Energy bounds for the spin-½ XX–Heisenberg chain with correlated random bonds

An infinite chain has spins Sₙ of length ½ (ħ = 1). A bond of type A adds 0.5 (SˣₙSˣₙ₊₁ + SʸₙSʸₙ₊₁) to H, and one of type B adds Sₙ·Sₙ₊₁. The letters form a Markov chain: A follows A with probability 3/4, and follows B with probability 1. Bound the ground-state energy per site, e.

Bounds are rounded outwards (lower ones down, upper ones up). Gaps and percentages come from the printed numbers.

A and B have frequencies 4/5 and 1/5. Share each term equally among the windows of three spins that hold it. H is the sum of the windows' operators, so e is at least the mean of their lowest levels.

bonds | frequency | operator | lowest level
AA | 3/5 | 0.25 (Sˣ₁Sˣ₂ + Sʸ₁Sʸ₂) + 0.25 (Sˣ₂Sˣ₃ + Sʸ₂Sʸ₃) | −√2/8 ≈ −0.1768
AB | 1/5 | 0.25 (Sˣ₁Sˣ₂ + Sʸ₁Sʸ₂) + 0.5 S₂·S₃ | −0.3906
BA | 1/5 | 0.5 S₁·S₂ + 0.25 (Sˣ₂Sˣ₃ + Sʸ₂Sʸ₃) | −0.3906

So e ≥ −0.2624.

On four spins equal shares give −0.2699. Shares may depend on the word, if they still add up along the chain. These optimized and rounded ones do better:

bonds | frequency | operator | lowest level
AAA | 9/20 | 0.1 (Sˣ₁Sˣ₂ + Sʸ₁Sʸ₂) + 0.3 (Sˣ₂Sˣ₃ + Sʸ₂Sʸ₃) + 0.1 (Sˣ₃Sˣ₄ + Sʸ₃Sʸ₄) | −√13/20 ≈ −0.1803
AAB | 3/20 | 0.1 (Sˣ₁Sˣ₂ + Sʸ₁Sʸ₂) + 0.4 (Sˣ₂Sˣ₃ + Sʸ₂Sʸ₃) + 0.5 S₃·S₄ | −0.4611
ABA | 1/5 | 0 | 0
BAA | 3/20 | 0.5 S₁·S₂ + 0.4 (Sˣ₂Sˣ₃ + Sʸ₂Sʸ₃) + 0.1 (Sˣ₃Sˣ₄ + Sʸ₃Sʸ₄) | −0.4611
BAB | 1/20 | 0.5 S₁·S₂ + 0.5 (Sˣ₂Sˣ₃ + Sʸ₂Sʸ₃) + 0.5 S₃·S₄ | −0.7812

So e ≥ −0.2586.

On five spins equal shares give −0.2543. These optimized and rounded ones do better:

bonds | frequency | operator | lowest level
AAAA | 27/80 | 0.05 (Sˣ₁Sˣ₂ + Sʸ₁Sʸ₂) + 0.2 (Sˣ₂Sˣ₃ + Sʸ₂Sʸ₃) + 0.2 (Sˣ₃Sˣ₄ + Sʸ₃Sʸ₄) + 0.05 (Sˣ₄Sˣ₅ + Sʸ₄Sʸ₅) | −(1 + √33)/40 ≈ −0.1686
AAAB | 9/80 | 0.05 (Sˣ₁Sˣ₂ + Sʸ₁Sʸ₂) + 0.2 (Sˣ₂Sˣ₃ + Sʸ₂Sʸ₃) + 0.1 (Sˣ₃Sˣ₄ + Sʸ₃Sʸ₄) + 0.1 S₄·S₅ | −0.1845
AABA | 3/20 | 0.05 (Sˣ₁Sˣ₂ + Sʸ₁Sʸ₂) + 0.2 (Sˣ₂Sˣ₃ + Sʸ₂Sʸ₃) + 0.4 S₃·S₄ + 0.15 (Sˣ₄Sˣ₅ + Sʸ₄Sʸ₅) | −0.3498
ABAA | 3/20 | 0.15 (Sˣ₁Sˣ₂ + Sʸ₁Sʸ₂) + 0.4 S₂·S₃ + 0.2 (Sˣ₃Sˣ₄ + Sʸ₃Sʸ₄) + 0.05 (Sˣ₄Sˣ₅ + Sʸ₄Sʸ₅) | −0.3498
ABAB | 1/20 | 0.15 (Sˣ₁Sˣ₂ + Sʸ₁Sʸ₂) + 0.45 S₂·S₃ + 0.1 (Sˣ₃Sˣ₄ + Sʸ₃Sʸ₄) + 0.05 S₄·S₅ | −0.3844
BAAA | 9/80 | 0.1 S₁·S₂ + 0.1 (Sˣ₂Sˣ₃ + Sʸ₂Sʸ₃) + 0.2 (Sˣ₃Sˣ₄ + Sʸ₃Sʸ₄) + 0.05 (Sˣ₄Sˣ₅ + Sʸ₄Sʸ₅) | −0.1845
BAAB | 3/80 | 0.1 S₁·S₂ + 0.1 (Sˣ₂Sˣ₃ + Sʸ₂Sʸ₃) + 0.1 (Sˣ₃Sˣ₄ + Sʸ₃Sʸ₄) + 0.1 S₄·S₅ | −0.1733
BABA | 1/20 | 0.05 S₁·S₂ + 0.1 (Sˣ₂Sˣ₃ + Sʸ₂Sʸ₃) + 0.45 S₃·S₄ + 0.15 (Sˣ₄Sˣ₅ + Sʸ₄Sʸ₅) | −0.3844

So e ≥ −0.2483.

From above, cut the chain into blocks in symmetrized ground states, so that cut bonds average to zero. For example, open blocks have ground energies −0.250 for A, −0.750 for B, −0.559 for AAA, −1.025 for AAB, −0.873 for ABA and −1.516 for BAB. Cuts chosen from left to right, each after seeing the bonds of the longest allowed block and the next bond, give e ≤ −0.214 for blocks of up to 2 spins, −0.226 for 4, −0.231 for 6, −0.233 for 8 and −0.235 for 10.

In the optimized lower bounds below, each window may pass to the next any operator on their common spins, which can beat the shares printed above. A gap is the distance to −0.235, as a fraction of |e| ≈ 0.235.

spins | words | equal shares | gap | optimized | gap | time
3 | 3 | −0.2624 | 12% | −0.2624 | 12% | 0.1 s
4 | 5 | −0.2699 | 15% | −0.258 | 9.8% | 0.3 s
5 | 8 | −0.2543 | 8.2% | −0.248 | 5.5% | 0.7 s
6 | 13 | −0.257 | 9.4% | −0.247 | 5.1% | 3 s

Hence −0.247 ≤ e ≤ −0.235. The lower bound comes from the optimized windows of six spins in this table, by a separate certificate that is not printed. As an uncertified estimate, a matrix-product state on a typical sample of 1500 bonds has −0.240 per site, which suggests that roughly 42% of this gap is the upper bound's.